Quantum Max Cut on a graph with 7 vertices and 11 edges

On 7 qubits, hᵢⱼ = (1 − SWAPᵢⱼ)/2 projects on a singlet. Bound the top eigenvalue λ of Σ hᵢⱼ over the 11 edges 1–2, 1–6, 2–3, 2–4, 2–6, 3–4, 3–6, 4–5, 5–6, 5–7, 6–7.

Bounds are rounded outwards (lower ones down, upper ones up). Percentages come from the printed bounds, and the share of λ that the matching achieves is rounded down.

Any state's score bounds λ from below. A maximum cut, {1,4,6,7} | {2,3,5}, misses 1–6, 2–3, 6–7, and scores 8/2 as a product state. Singlets on the matching 2–4, 3–6, 5–7 leave 1/4 on the other edges, and score 3 + 8/4 = 5.

From above, a star of d edges has Σh ≤ (d+1)/2, so the positive parts of 2⟨h⟩ − 1 form a fractional matching. Its dual, yᵢ + yⱼ ≥ 1 with y = 1/2 on every vertex, gives λ ≤ (11 + 3.5)/2 = 7.25.

Squares of Hermitian operators are nonnegative, and expand by h² = h and {hᵢⱼ, hᵢₖ} = (hᵢⱼ + hᵢₖ − hⱼₖ)/2.
  (2 − (h₁₂ + h₂₃ + h₂₄))² = 4 − 2(h₁₂ + h₂₃ + h₂₄) − 0.5(h₁₃ + h₁₄ + h₃₄), weight 24
  (5 − 3(h₂₃ + h₃₆) − 2h₃₄)² = 25 − 13.5(h₂₃ + h₃₆) − 10h₃₄ − 3(h₂₄ + h₄₆) − 4.5h₂₆, weight 11
  (6 − 3h₂₄ − 2h₃₄ − 4h₄₅)² = 36 − 18h₂₄ − 13h₃₄ − 22h₄₅ − 3h₂₃ − 6h₂₅ − 4h₃₅, weight 8
  (5 − 3(h₄₅ + h₅₇) − h₅₆)² = 25 − 15(h₄₅ + h₅₇) − 6h₅₆ − 1.5(h₄₆ + h₆₇) − 4.5h₄₇, weight 3
  (8 − 3(h₁₆ + h₆₇) − 5h₃₆ − 2h₅₆)² = 64 − 24(h₁₆ + h₆₇) − 35h₃₆ − 17h₅₆ − 7.5(h₁₃ + h₃₇) − 3(h₁₅ + h₅₇) − 4.5h₁₇ − 5h₃₅, weight 2
  (3 − 2(h₁₂ + h₁₆ + h₂₆))² = 9 − 6(h₁₂ + h₁₆ + h₂₆), weight 29
  (3 − 2(h₂₃ + h₂₆ + h₃₆))² = 9 − 6(h₂₃ + h₂₆ + h₃₆), weight 1
  (3 − 2(h₅₆ + h₅₇ + h₆₇))² = 9 − 6(h₅₆ + h₅₇ + h₆₇), weight 29
The weighted sum is ≥ 0, with constant 24×4 + 11×25 + 8×36 + 3×25 + 2×64 + 29×9 + 9 + 29×9 = 1393. Dropping non-edges, each coefficient of −h should reach 226:
  1–2: 24×2 + 29×6 = 222, short by 4
  1–6: 2×24 + 29×6 = 222, short by 4
  2–3: 24×2 + 11×13.5 + 8×3 + 6 = 226.5
  2–4: 24×2 + 11×3 + 8×18 = 225, short by 1
  2–6: 11×4.5 + 29×6 + 6 = 229.5
  3–4: 24×0.5 + 11×10 + 8×13 = 226
  3–6: 11×13.5 + 2×35 + 6 = 224.5, short by 1.5
  4–5: 8×22 + 3×15 = 221, short by 5
  5–6: 3×6 + 2×17 + 29×6 = 226
  5–7: 3×15 + 2×3 + 29×6 = 225, short by 1
  6–7: 3×1.5 + 2×24 + 29×6 = 226.5
Since h ≤ 1, λ ≤ (1393 + 16.5)/226 < 6.2368.

Diagonalization certifies 5.75028 ≤ λ ≤ 5.75029. Measured from the lower end, the stars are 26% off and these squares 8.5%. At level k of a hierarchy, a semidefinite program finds the best sum of squares of degree-k polynomials in Paulis or swaps:
  Pauli level 1 (21 moments): λ ≤ 7.5039, 30% off
  swap level 1 (126 moments): λ ≤ 5.8602, 1.9% off
  Pauli level 2 (126 moments): λ ≤ 5.7774, 0.47% off
  swap level 2 (231 moments, 2 s): λ ≤ 5.75029, <0.001% off

Uncertified ⟨h⟩ at swap level 1 (in brackets, the top eigenstate): 0.81 (0.84) on 1–2, 0.52 (0.50) on 1–6, 0.48 (0.51) on 2–3, 0.45 (0.40) on 2–4, 0.15 (0.11) on 2–6, 0.48 (0.44) on 3–4, 0.74 (0.79) on 3–6, 0.80 (0.80) on 4–5, 0.44 (0.45) on 5–6, 0.52 (0.50) on 5–7, 0.46 (0.41) on 6–7. The relaxation puts 7.548 on the 21 pairs within {1…7}, where a total spin ≥ 1/2 allows (7 − 1)(7 + 3)/8 = 7.5. That constraint alone gives 5.8566, closing 3% of the gap.

Total spin 7/2 scores 0. For each lower total spin S, the top eigenvalue, and its bound from swap level 1 with ⟨hS²⟩ = S(S+1)⟨h⟩ imposed:
  S = 5/2, irrep [6,1], dimension 7 − 1 = 6: 3.153; bound 3.154
  S = 3/2, irrep [5,2], dimension 21 − 7 = 14: 5.068; bound 5.074
  S = 1/2, irrep [4,3], dimension 35 − 21 = 14: 5.750; bound 5.830
Only S = 1/2 has a bound reaching λ.

By the printed squares alone, the matching achieves 5/6.2368 ≥ 80.1% of λ.